Pairing of 16 active electrons in levels of a periodic 4×6 tight-binding lattice: quasi-spin bounds

Above three frozen levels, the model keeps four levels at ε = 0, 1, 2, 3 (in model units), with room for Ω = 6, 2, 6, 2 time-reversed pairs. All 16 electrons are paired (seniority 0). With p_j pairs in level j, and S₊ = Σ S_j₊ creating a pair in any state,
H = 2 p₂ + 4 p₃ + 6 p₄ − G S₊S₋, G = 0.5.
Bound the lowest energy E in this sector.

Bounds are rounded outwards (lower ones down, upper ones up), and the terms that go into them to the safe side. Gaps come from the printed numbers, unless stated otherwise.

The levels are quasi-spins 3, 1, 3, 1, with S_j₊S_j₋ = p_j(Ω_j − p_j + 1). The Fermi sea p = (6, 2, 0, 0) gives E ≤ 4 − 0.5·(6·1 + 2·1) = 0. The total quasi-spin is ≤ 8, so its Casimir gives S₊S₋ ≤ 8·9 = 72 and E ≥ 4 − 0.5·72 = −32. The state φ that attains 72 fills each level to 1/2, and has energy (1/2)·40 − 36 ≤ −16.00.

Cauchy–Schwarz. With weights w = 0.37, 0.15, 0.33, 0.15 of sum 1, S₊S₋ ≤ Σ S_j₊S_j₋/w_j, so H ≥ Σ f_j(p_j) with convex f_j:
f₁ = −(0.5/0.37) p(7 − p), increments −8.11, −5.41, −2.70, 0, 2.70, 5.41
f₂ = 2 p − (0.5/0.15) p(3 − p), increments −4.67, 2.00
f₃ = 4 p − (0.5/0.33) p(7 − p), increments −5.09, −2.06, 0.97, 4.00, 7.03, 10.06
f₄ = 6 p − (0.5/0.15) p(3 − p), increments −0.67, 6.00
The 8 smallest increments end at 0 (next: 0.97) and give p = (4, 1, 2, 1), so E ≥ −16.217 − 4.667 − 7.152 − 0.667 ≥ −28.71.

Pair vibrations (RPA). Close the lowest two levels, with eight pairs and energy 4. Let b = S_j₋/√Ω_j above and S_j₊/√Ω_j below. Then b†b is at most the number of excitations and [b, b†] ≤ 1, so Bogoliubov's sum of squares for true bosons, if stable, still bounds H from below. Give the bosons the coupling 0.097, and bound the other 0.403 of G by the Casimir. The modes solve
6/z + 2/(z − 2) + 6/(4 − z) + 2/(6 − z) = 1/0.097.
At z = 2.694 the left side is at most 2.2272 + 2.8819 + 4.5942 + 0.6050 < 1/0.097, so this chemical potential is stable, and the roots below that are ≤ 0.625 and 2.694. Their shifts from the closed levels give the zero-point energy, so E ≥ 4 − (0.625 − 0) − (2.694 − 2) − 0.403·72 ≥ −26.34.

Barta. No off-diagonal element of H is positive, so E is at least the least local energy Hψ/ψ of any ψ > 0. With the amplitude Π x_j^p_j on each placement of the 8 pairs, Hψ/ψ = Σ 2ε_j p_j − G[8 + (Σ p_j/x_j)(Σ (Ω_j − p_j) x_j)]. For x = 1, 0.82, 0.61, 0.54, the five lowest of the 55 fillings p and the highest are
(6, 2, 0, 0): 4 − 0.5·(8 + 8.44·4.74) ≥ −20.01
(6, 0, 2, 0): 8 − 0.5·(8 + 9.279·5.16) ≥ −19.94
(6, 1, 1, 0): 6 − 0.5·(8 + 8.859·4.95) ≥ −19.93
(2, 0, 6, 0): 24 − 0.5·(8 + 11.8361·6.72) ≥ −19.77
(0, 0, 6, 2): 36 − 0.5·(8 + 13.54·7.64) ≥ −19.73
(3, 2, 1, 2): 20 − 0.5·(8 + 10.783·6.05) ≥ −16.62
So E ≥ −20.01.

Two-level pieces. Write H as a sum of three pieces, each with one step of the spectrum and a share of G, so that E is at least the sum of their minima. With q pairs above level k, a piece is tridiagonal in q, for two quasi-spins that Perron–Frobenius makes maximal.
k | piece | quasi-spins | q | lowest ≥
1 | 2 q − 0.195 S₊S₋ | 3, 5 | 2 to 8 | −5.313
2 | 2 q − 0.205 S₊S₋ | 4, 4 | 0 to 8 | −8.064
3 | 2 q − 0.1 S₊S₋ | 7, 1 | 0 to 2 | −6.137
Piece 1 has diagonal (−0.68, −0.63, 0.2, 1.81, 4.2, 7.37, 11.32) and off-diagonal −0.195·(12, √280, √360, √360, √280, 12). Shifted by 5.313, its pivots are 4.63, 3.50, 2.47, 1.59, 0.878, 0.560, 6.9 > 0.
Piece 3 has diagonal (−5.6, −3.8, −1.6) and off-diagonal −0.1·(√112, √112). Shifted by 6.137, its pivots are 0.537, 0.251, 0.081 > 0.
Summing all three, E ≥ −19.52.

The projected BCS state (S₁₊ + 0.78 S₂₊ + 0.6 S₃₊ + 0.47 S₄₊)⁸|0⟩/8! has a squared norm of about 153, the t⁸ coefficient of (1 + t)⁶ (1 + 0.6084 t)² (1 + 0.36 t)⁶ (1 + 0.2209 t)². It has ⟨p⟩ ≈ 3.98, 1.07, 2.38, 0.564 and, from unrounded values, Σ 2ε_j⟨p_j⟩ ≤ 15.06469 and ⟨S₊S₋⟩ ≥ 67.1308, so E ≤ 15.06469 − 0.5·67.1308 ≤ −18.5007. Barta's least and greatest local energies Hψ/ψ for a converged ψ > 0 (55 components, 10 ms) give −18.5036 ≤ E ≤ −18.5035, with ⟨p⟩ ≈ 3.98, 1.07, 2.38, 0.564. That upper bound is a gain of 18.5035 on the sea, of which this projected state misses 0.015%.

The column G = 0.5 gives the gap from each lower bound above to −18.5035, as a share of that gain. The other two use their own gains, and retuned, unrounded bounds.
method | G = 0.125 | G = 0.5 | G = 2 | time
Casimir | 1159% | 73% | 14% | <1 ms
Cauchy–Schwarz | 263% | 55% | 41% | 40 ms
bosons | 267% | 42% | 8.6% | 70 ms
Barta | 198% | 8.1% | 0.39% | 30 ms
two-level pieces | 124% | 5.5% | 0.25% | 20 ms